Bounds on ground-state correlations in the Hubbard model on the Laves graph at n = 3/4

Spin-½ electrons move on an infinite three-dimensional lattice with sites A, B, C and D in each cell. Each cell's bonds, with the far end's cell offset in brackets, are A–B, A–C, A–D, B–C(1,0,0), C–D(0,1,0), D–B(0,0,1). Each site has three bonds.

  H = −Σ_bonds t T_ij + Σ_sites U d_i,

with T_ij = Σ_σ (c†_iσ c_jσ + h.c.), n_i = n_i↑ + n_i↓ and d_i = n_i↑ n_i↓. Here t = 1 and U = 12. There are n = 3/4 electrons per site, or 3 per cell, and e is the ground-state energy per site. What can be proved about ⟨d(A000)⟩ and ⟨T(A000,B000)⟩ and about other local means, in any ground state averaged over the translations and point symmetries of H? Sites are named by position, so B100 is site B of cell (1,0,0).

Bounds and proved ranges are rounded outwards (lower ends down, upper ends up), and a tiny safety margin can shift even round values. Percentages and ratios come from the printed numbers.

Averaging also over spin rotations changes none of the means bounded here. The state's expectation values (moments) have the given density, and obey four more kinds of constraint. Minimizing and maximizing a mean over all symmetric moments that do so is a semidefinite program, whose dual certifies the range.

Positivity: ⟨O†O⟩ ≥ 0 for every O on one bond, and for all linear combinations of the following. Operators are taken from windows: those of radius 0 to 4, counted in bonds, around the site A000 hold 1, 4, 10, 22 and 46 sites. The largest supplies c_i; b_i. That of radius 2 supplies S_i; {n_i, n_i²}; c_i c_i; c†_i c_j; c_i c_j; ñ_i c_j; S_i c_j; c†_i c_j c_j. Here a pair i, j is a bond; ñ_i = n_i − 1; b_iσ = (2n_i,−σ − 1)c_iσ; S is the spin. Adjoints and all spin components are included. Positivity is also imposed for all O on the sites A000 B000 C000 D000. These involve 833 moments and give e ≥ −0.872.

Energy: a ground state lies below every trial state. Uncorrelated sites, filled at random so as to minimize just the on-site terms, have energy 0. A Hartree–Fock state (local spins up to 0.38, a net spin of 0.38 per site) gives e ≤ −0.565. Separate rods holding 5/6 of the bonds, in matrix-product states of bond dimension 120, give e ≤ −0.639. So the moments' energy is held below −0.639.

Stationarity: ⟨[H, O]⟩ = 0 for every number-conserving O. A search among O of low degree gave 29 independent equations with no new moments, raising the bound to −0.870. An example follows. We write P_ij = c†_i↑ c†_i↓ c_j↓ c_j↑ + h.c., X_ij = Σ_σ (c†_iσ c_jσ + h.c.) n_i,−σ, Y_ij = Σ_σ (c†_iσ c_jσ + h.c.)(n_i,−σ − n_j,−σ)², S_ij = ½ c†_i σ c_j + h.c. (σ being the Pauli matrices) and R_kij = c†_k↑ c†_k↓ (c_i↓ c_j↑ + c_j↓ c_i↑) + h.c.
O = Σ_σ n_i,−σ c†_iσ c_jσ − h.c., with i = B000, j = A000, gives after merging equivalent terms
  4⟨d(A000)⟩ − ⟨n(A000) n(B000)⟩ + 4⟨S(A000)·S(B000)⟩ + 2⟨P(A000,B000)⟩ + 6⟨Y(A000,B000)⟩ + 2⟨X(B000,C000)⟩ − ⟨n(B000) T(A000,C100)⟩ + 4⟨S(B000)·S(A000,C100)⟩ + 2⟨R(B000,A000,C100)⟩ = 0.
Without stationarity, the moments found at the lowest and highest ⟨d(A000)⟩ make it −1.35 and 1.84.

Stability: the state is a ground state of H − μN for some chemical potential μ, so ⟨O†[H − μN, O]⟩ ≥ 0. This is imposed for linear combinations of one-site operators from the window of radius 2. Since μ is unknown, they have to conserve N. For Hermitian O it is the sum rule ⟨[O, [H, O]]⟩ ≥ 0:
  O = d(A000) gives 3⟨X(A000,B000)⟩ ≥ 0;
  O = n(A000) gives 3⟨T(A000,B000)⟩ ≥ 0.

The table has the proved ranges as constraints are added, and then as some are weakened again.
constraints | ⟨d(A000)⟩ | ⟨T(A000,B000)⟩ | seconds
single bonds and energy | 0.0000 to 0.1343 | 0.425 to 1.501 | <0.1
positivity and energy | 0.0000 to 0.0567 | 0.425 to 0.880 | 12
+ stationarity | 0.0013 to 0.0411 | 0.437 to 0.755 | 13
+ stability | 0.0013 to 0.0411 | 0.437 to 0.755 | 13
all four, with the mean-field ceiling −0.565 | 0.0000 to 0.0484 | 0.376 to 0.764 | 13
no energy ceiling | 0.0000 to 0.3751 | −0.001 to 0.780 | 11
no energy ceiling and no stability | 0.0000 to 0.3751 | −0.763 to 0.780 | 11
For ⟨d(A000)⟩, stationarity narrows the range by 30%. With no ceiling it is 9.4 times as wide. For ⟨T(A000,B000)⟩, stationarity narrows the range by 30%. With no ceiling it is 2.5 times as wide, and there stability cuts 49% of the range.

With all constraints, the proved ranges are these, beside uncertified values.
mean | bonds apart | proved range | best trial state | mean field
⟨d(A000)⟩ | 0 | 0.0013 to 0.0411 | 0.0110 | 0.0000
⟨T(A000,B000)⟩ | 1 | 0.437 to 0.755 | 0.515 | 0.377
⟨T(B000,C000)⟩ | 2 | −0.264 to 0.322 | 0.092 | −0.185
⟨S(A000)·S(B000)⟩ | 1 | −0.249 to 0.109 | −0.134 | 0.132
⟨S(B000)·S(C000)⟩ | 2 | −0.234 to 0.158 | −0.006 | 0.138
⟨n(A000) n(B000)⟩ | 1 | 0.452 to 0.613 | 0.526 | 0.527
⟨n(B000) n(C000)⟩ | 2 | 0.485 to 0.687 | 0.554 | 0.554
⟨P(A000,B000)⟩ | 1 | −0.020 to 0.048 | 0.008 | 0.000

The sign of the spin correlation is left open for ⟨S(A000)·S(B000)⟩ and ⟨S(B000)·S(C000)⟩. The ranges exclude the mean-field value of ⟨d(A000)⟩, ⟨T(A000,B000)⟩ and ⟨S(A000)·S(B000)⟩. The energy itself is known to 36% of the 0.639 gained over the uncorrelated sites: −0.870 ≤ e ≤ −0.639.